How low can the lattice energy of rigid-ion MnTiF₆ be, over all crystal structures?

Ions are modelled as classical hard spheres with central point charges: Mn²⁺ of radius 0.85 Å, Ti⁴⁺ of radius 0.6 Å and F⁻ of radius 1.35 Å. Two ions that don't overlap have the energy Z_i Z_j/r, with r in Å, so the unit is e²/(4πε₀ Å), about 14.4 eV. The radii only define a model, which needn't reproduce a real compound. Bound E₀, the infimum of the Ewald energy per formula unit over all periodic arrangements with the composition MnTiF₆, at any density and with any cell.

Bounds are rounded outwards (lower ones down, upper ones up), and the separate crystals' energies up. Gaps come from the printed bounds, as does the final percentage saved, which is rounded up.

Onsager spreads each charge over its ion's surface. By Newton's theorem no pair energy changes, and the total with the self-energies Z²/(2R) is a nonnegative field energy. So E₀ ≥ −(4/0.85 + 16/0.6 + 6/1.35)/2 ≈ −(4.7059 + 26.6667 + 4.4444)/2 ≥ −17.91. Shells of like sign may overlap, since that only lowers their repulsion. So the cations' shells can grow by δ if the anions' shrink by δ. The best δ solves 4/(0.85 + δ)² + 16/(0.6 + δ)² = 6/(1.35 − δ)², and δ = 0.65 gives E₀ ≥ −(4/1.5 + 16/1.25 + 6/0.7)/2 ≈ −(2.6667 + 12.8 + 8.5714)/2 ≥ −12.02.

The contact distances are Mn–Mn 1.7, Mn–Ti 1.45, Mn–F 2.2, Ti–Ti 1.2, Ti–F 1.95, F–F 2.7, and the radius ratios are 0.63 and 0.44. Each structure type (or its antitype) below has its free parameters tuned within a range and is shrunk until ions touch. Only the nearest shells are listed.
type | F around Mn | F around Ti | touching, to 0.5% | volume (Å³) | E, at most
NaSbF₆ | 6 at 2.20, 24 at 4.59 | 6 at 1.95, 24 at 4.70 | Mn–F, Ti–F | 143 | −9.353
The first is Fm-3m with a = 8.302, Mn at (1/2, 1/2, 1/2), Ti at (0, 0, 0), F at (0.235, 0, 0). Separate crystals, MnF₂ (rutile type, −2.1866) + TiF₄ (SnF₄ type, −7.1164), give −9.303.
The NaSbF₆ type lies 2.667 above the better smearing bound. No shells overlap in it, so all of that is field energy.

More generally, replace each pair energy by a smooth h_ij(r) that is no larger beyond contact. If the matrix of Fourier transforms ĥ_ij(k) is positive semidefinite, the sum of h over all pairs and self-pairs is a sum of squares over k, so E₀ ≥ −[h_MnMn(0) + h_TiTi(0) + 6h_FF(0)]/2. A semidefinite program takes h_ij as a Gaussian-smoothed pair energy plus a polynomial in r² times a Gaussian, and interval arithmetic verifies it. Its dual is the relaxed optimum, a set of neighbour shells (uncertified, and counted only above 0.02 neighbours) that no crystal need have. Gaps are relative to the best lattice energy found.
method | F touching Mn | F touching Ti | h_MnMn(0), h_TiTi(0), h_FF(0) | lower bound | gap | seconds (per Gaussian width)
ionic radii | – | – | 4.706, 26.667, 0.741 | −17.91 | 91% | –
shifted radii | – | – | 2.6667, 12.8000, 1.4286 | −12.02 | 29% | –
degree 3 | 4.58 | 9.16 | 2.042, 9.376, 1.442 | −10.035 | 7.3% | 0.2
degree 7 | 4.12 | 8.69 | 2.0375, 9.3381, 1.3875 | −9.851 | 5.3% | 0.6
degree 15 | 4.21 | 8.58 | 2.0365, 9.3363, 1.3823 | −9.834 | 5.1% | 1.4
degree 23 | 4.21 | 8.58 | 2.0365, 9.3363, 1.3822 | −9.833 | 5.1% | 2.4
So −9.833 ≤ E₀ ≤ −9.353.

nearest shells | relaxed optimum | NaSbF₆ type
Mn around Mn | 2.94 at 5.31, 4.74 at 7.29 | 12 at 5.87, 6 at 8.30
Ti around Mn | 3.87 at 4.07, 1.8 at 5.04 | 6 at 4.15, 8 at 7.19
F around Mn | 4.21 at 2.20, 14.6 at 4.18 | 6 at 2.20, 24 at 4.59
Ti around Ti | 6.69 at 3.82, 6.59 at 4.76 | 12 at 5.87, 6 at 8.30
F around Ti | 8.58 at 1.95, 32.7 at 3.93 | 6 at 1.95, 24 at 4.70
F around F | 11.9 at 2.70, 14.4 at 4.10 | 4 at 2.76, 4 at 3.11
Without the hard cores between like charges, the bound falls to −10.83, and the optimum has F–F pairs at 1.88.

So forming MnTiF₆ from the separate crystals above can save at most 5.7% of their lattice energy.